Quantum Max Cut on a graph with 12 vertices and 15 edges

On 12 qubits, hᵢⱼ = (1 − SWAPᵢⱼ)/2 projects on a singlet. Bound the top eigenvalue λ of Σ hᵢⱼ over the 15 edges 1–2, 1–3, 2–3, 3–4, 3–11, 4–5, 5–6, 6–7, 6–8, 6–9, 7–8, 9–10, 9–12, 10–11, 11–12.

Bounds are rounded outwards (lower ones down, upper ones up). Percentages come from the printed bounds, and the share of λ that the matching achieves is rounded down.

Any state's score bounds λ from below. A maximum cut, {1,3,5,7,8,10,12} | {2,4,6,9,11}, misses 1–3, 6–9, 7–8, and scores 12/2 as a product state. Singlets on the matching 1–2, 3–4, 5–6, 7–8, 9–12, 10–11 leave 1/4 on the other edges, and score 6 + 9/4 = 8.25.

From above, a star of d edges has Σh ≤ (d+1)/2, so the positive parts of 2⟨h⟩ − 1 form a fractional matching. Its dual, yᵢ + yⱼ ≥ 1 with y = 1 on {9,11} and 1/2 on {1…8} (0 elsewhere), gives λ ≤ (15 + 6)/2 = 10.5.

Squares of Hermitian operators are nonnegative, and expand by h² = h and {hᵢⱼ, hᵢₖ} = (hᵢⱼ + hᵢₖ − hⱼₖ)/2. Images are under the 16 symmetries generated by (7 8), (10 12), (1 2) and (1 7)(2 8)(3 6)(4 5)(9 11).
  (5 − 4h₃,₄ − 2h₃,₁₁)² = 25 − 20h₃,₄ − 12h₃,₁₁ − 4h₄,₁₁, weight 5, 2 images
  (4 − 3h₃,₄ − 2h₄,₅)² = 16 − 12h₃,₄ − 9h₄,₅ − 3h₃,₅, weight 17, 2 images
  (7 − 3h₃,₁₁ − 4(h₁₀,₁₁ + h₁₁,₁₂))² = 49 − 21h₃,₁₁ − 26(h₁₀,₁₁ + h₁₁,₁₂) − 6(h₃,₁₀ + h₃,₁₂) − 8h₁₀,₁₂, weight 12, 2 images
  (3 − 2(h₁,₂ + h₁,₃ + h₂,₃))² = 9 − 6(h₁,₂ + h₁,₃ + h₂,₃), weight 52, 2 images
The weighted sum is ≥ 0, with constant 2×5×25 + 2×17×16 + 2×12×49 + 2×52×9 = 2906. Dropping non-edges, each coefficient of −h should reach 312:
  1–2, 7–8: 52×6 = 312
  1–3, 2–3, 6–7, 6–8: 52×6 = 312
  3–4, 5–6: 5×20 + 17×12 = 304, short by 8 each
  3–11, 6–9: 5×12 + 12×21 = 312
  4–5: 2×17×9 = 306, short by 6
  9–10, 9–12, 10–11, 11–12: 12×26 = 312
Since h ≤ 1, λ ≤ (2906 + 22)/312 < 9.3847.

Diagonalization certifies 9.01859 ≤ λ ≤ 9.01860. Measured from the lower end, the stars are 16% off and these squares 4.1%. At level k of a hierarchy, a semidefinite program finds the best sum of squares of degree-k polynomials in Paulis or swaps:
  Pauli level 1 (22 moments): λ ≤ 12.1455, 35% off
  swap level 1 (312 moments, 0.2 s): λ ≤ 9.0730, 0.60% off
  Pauli level 2 (312 moments, 0.7 s): λ ≤ 9.0208, 0.025% off
  swap level 1 plus products of two edges (774 moments, 2 s): λ ≤ 9.01860, <0.001% off

Uncertified ⟨h⟩ at swap level 1 (in brackets, the top eigenstate), for one edge of each symmetry class: 0.97 (1.00) on 1–2, 0.26 (0.25) on 1–3, 0.88 (0.92) on 3–4, 0.49 (0.41) on 3–11, 0.51 (0.45) on 4–5, 0.71 (0.73) on 9–10. The relaxation puts 7.514 on the 21 pairs within {3,4,5,6,9,10,11}, where a total spin ≥ 1/2 allows (7 − 1)(7 + 3)/8 = 7.5. That constraint with its symmetry images gives 9.0714, closing 3% of the gap.

Total spin 6 scores 0. For each lower total spin S, the top eigenvalue, and its bound from swap level 1 with ⟨hS²⟩ = S(S+1)⟨h⟩ imposed:
  S = 5, irrep [11,1], dimension 12 − 1 = 11: x/2 ≈ 2.725, where x² − 6x + 3 = 0; bound 2.754
  S = 4, irrep [10,2], dimension 66 − 12 = 54: 5.340; bound 5.404
  S = 3, irrep [9,3], dimension 220 − 66 = 154: 6.950; bound 7.223
  S = 2, irrep [8,4], dimension 495 − 220 = 275: 7.800; bound 8.351
  S = 1, irrep [7,5], dimension 792 − 495 = 297: 8.616; bound 8.974
  S = 0, irrep [6,6], dimension 924 − 792 = 132: 9.019; bound 9.057
Only S = 0 has a bound reaching λ.

By the printed squares alone, the matching achieves 8.25/9.3847 ≥ 87.9% of λ.